Stark shift of methyl glyoxylate at 15 kV/cm

Treat methyl glyoxylate (SMILES COC(=O)C=O), with the dihedrals O(terminal)–C–C–O near 180° and O–C–O–C near 0°, as a rigid rotor with principal axes a, b and c, ignoring nuclear spin and any torsion or inversion (whose tunnelling can average away a component of a real dipole). Its calculated dipole (B3LYP/def2-SVPD) is 1.84 D along the a axis and 0.13 D along the b axis. With no angular momentum about the field, a state is a function of the field's direction n = (x, y, z) in the frame (a, b, c). In GHz, with its rounded rotational constants, a coupling of 0.5034 per D·kV/cm and L = −i n×∇ on the unit sphere,

H = 7.2 L_x² + 2.74 L_y² + 2.01 L_z² − 13.9x − y.

Bound its lowest eigenvalue E, and how well 15 kV/cm orients the dipole. All claims are about this model, not about experiment.

Bounds, including derived ones and any figure marked "at least", are rounded outwards (lower ones down, upper ones up), and the field term's minimum is rounded down. Gaps and percentages come from the printed bounds.

The field term alone gives E ≥ −13.9360. To use the kinetic energy, take Barta's bound E ≥ min Hψ/ψ with ψ = exp(k·n). The linear part of this local energy is (4.75k_x − 13.9)x + (9.21k_y − 1)y, when k_z = 0, and the rest is −7.2(n×k)_x² − 2.74(n×k)_y² − 2.01(n×k)_z². Cancelling the linear part, with k ≈ (2.93, 0.109, 0), proves E ≥ −23.6, worse than before. The better choice k = (1.36, 0.07, 0) has

Hψ/ψ ≈ −7.44x − 0.3553y − 0.0098x² + 0.3827xy − 3.7177y² − 5.1032z².

Add 5.104(x² + y² + z² − 1), which is zero, and complete the squares:

5.094(x + 0.03756y − 0.7302)² + 1.379(y − 0.02749)² + 0.000816z² − 7.8216.

Done in exact fractions, this gives E ≥ −7.822.

From above, k = (1.7, 0.08, 0) has |⟨n⟩| = coth 2|k| − 1/(2|k|) = 0.708421, with |k| = 1.70188, and energy (0.708421/1.70188)(2.375·1.7² + 4.605·0.08² − 13.9·1.7 − 0.08). Hence E ≤ −7.000.

For a convergent ladder, keep the spherical harmonics up to J, and within the rest replace the field term by its minimum, about −13.9360. That lowers H and leaves only shell J + 1 coupled; higher shells lie above 2.01(J + 2)(J + 3) − 13.9360. At J = 0 the coupled levels solve E = −13.9²/[3(−9.19 − E)] − 1²/[3(−4.73 − E)], the rest of shell 1 lies at −4.00, and the bound is the least of all these.

J | lower | Ritz (upper) | gap/|E| | time
0 | −14 | 0 | 199% | 5 ms
1 | −8.6 | −6.0 | 37% | 5 ms
2 | −7.09 | −6.96 | 1.8% | 5 ms
3 | −7.0409 | −7.0380 | 0.041% | 5 ms
4 | −7.040113 | −7.040082 | 0.00044% | 8 ms
5 | −7.0401072 | −7.0401069 | 4.3×10⁻⁶% | 9 ms

So the exponentials miss E by 11% from below and 0.57% from above, and the ladder passes them at J = 2 and J = 3. Second-order perturbation theory, −(13.9²/4.75 + 1²/9.21)/3 = −13.59, is too low by at least 6.5. Harmonic libration about the field, with quanta 7.485 and 8.775, gives half their sum less 13.9360, or −5.806, too high by at least 1.2. Taken alone, the dipole along a gives [−7.0235, −7.0234] and the dipole along b gives [−0.036096, −0.036095]; their sum is too low by at least 0.019.

E is concave in the field, and its slope against the relative field is −√(13.9² + 1²)⟨cos⟩, for the angle between dipole and field. At 14.85 and 15.15 kV/cm it is at least −6.942 and −7.13843, against at most −7.0401 midway. So (−6.942 + 7.0401)/0.01 ≤ √(13.9² + 1²)⟨cos⟩ ≤ (−7.0401 + 7.13843)/0.01, and for methyl glyoxylate ⟨cos⟩ lies in [0.7039, 0.7056]. The last Ritz state has ⟨n⟩ = (0.704, 0.033, 0), uncertified, for a dipole along (0.997, 0.072, 0). The next eigenvalue of this H, 4.75 above E without a field, lies in [5.411510, 5.411515] by the last row's matrices, which is 12.4516 to 12.4517 above it.

Gaps and ratios use the printed bounds unless stated. Intermediate decimals and uncertified values are each rounded from full precision. The comparisons with E use the table's best bounds, which are tighter than the worked exponentials'.